Is there a gap in a four-state chain with the move 03 ↔ 12 ↔ 21?

Each site of an infinite chain has the states |0⟩, |1⟩, |2⟩, |3⟩, and H = Σhᵢ, where hᵢ acts on 2 consecutive sites as P₁, the projector on
P₁: 3|03⟩ − |12⟩ + |21⟩
Bound Δ, the infimum of the positive spectrum over all finite defects and domain walls between zero-energy states.

All bounds are rounded outwards (lower ones down, upper ones up). The percentage after “at least” comes from the printed bounds, and is rounded down.

The moves conserve the counts N(1) − N(2) and N(1) + N(3). Up to period 3, the repeating patterns on which no term acts are 0, 1, 2, 3, 01, 02, 13, 23, 001, 002, 011, 013, 022, 023, 113, 133, 223 and 233.

Upper bounds. H maps a finite defect in such patterns only to other shapes and positions of it, and any positive level among these is at least Δ (z is the Bloch phase per step, tried at ±1). A search of hundreds of defects for low levels gave these examples:
- …000 333…, …000 12 333… and …000 21 333… form a closed class, which stays in place. On it 11H = [[9,−3,3], [−3,1,−1], [3,−1,1]]. Here there are 2 zero modes, and the next level is 1.
- …111 2 111… and …111 03 111… form a closed class, which travels in steps of 1. On it 11H = [[2−z−z⁻¹,−3+3z⁻¹], [−3+3z,9]]. At z = 1 there is 1 zero mode, and the next level is 9/11.

On 3 sites, h₁+h₂ splits the strings on which it acts into connected classes:
003 012 021 (and 3 more with this spectrum): [[9,−3,3], [−3,1,−1], [3,−1,1]]/11, eigenvalues 0 (×2), 1
031 103 112 121 211 (and 1 more with this spectrum): [[9,0,0,−3,3], [0,9,−3,3,0], [0,−3,1,−1,0], [−3,3,−1,2,−1], [3,0,0,−1,1]]/11, eigenvalues 0 (×3), 10/11, 12/11

Lower bounds. Let εₘ be the least nonzero level of m consecutive terms with open ends. Terms more than 1 apart commute, so their products are ≥ 0, and ‖h‖ ≤ 1. Squaring the block and adding its translates, as Knabe did, then gives Δ ≥ (mεₘ − 1)/(m − 1). A semidefinite program also finds a γ for which H² − γH splits into positive m-term pieces and positive distant products, so Δ ≥ γ.
m | largest matrix | εₘ ≥ | in the class of | Knabe | unknowns in the program | γ | seconds
2 | 5 | 10/11 | 031 | 9/11 | 1 | 9/11 | 0.03
3 | 13 | 0.8714 | 0303 | 0.8071 | – | not run | 0.02
4 | 25 | 0.8529 | 03031 | 0.803 | – | not run | 0.05
5 | 63 | 0.8425 | 030303 | 0.803 | – | not run | 0.1
6 | 129 | 0.8361 | 0303031 | 0.803 | – | not run | 0.4

A short certificate, checked exactly, is M = {h₁,h₂} + (1/11)h₁ + (1/11)h₂ ≥ 0, with h² = h. The anticommutators have total weight 1 at distance 1, as in H², and farther terms commute and have products ≥ 0. So the translates of M add up to at most H² − (9/11)H, and Δ ≥ 9/11. On each class of connected states on which a term acts, M is
003 012 021 (and 3 more with this spectrum): [[9,−3,3], [−3,1,−1], [3,−1,1]]/121, eigenvalues 0 (×2), 1/11
031 103 112 121 211 (and 1 more with this spectrum): [[9,−9,3,−6,3], [−9,9,−3,6,−3], [3,−3,1,−2,1], [−6,6,−2,4,−2], [3,−3,1,−2,1]]/121, eigenvalues 0 (×4), 24/121

The certificate meets the last defect's level, so Δ = 9/11 exactly. The level ε₆ exceeds Δ by at least 2.1%.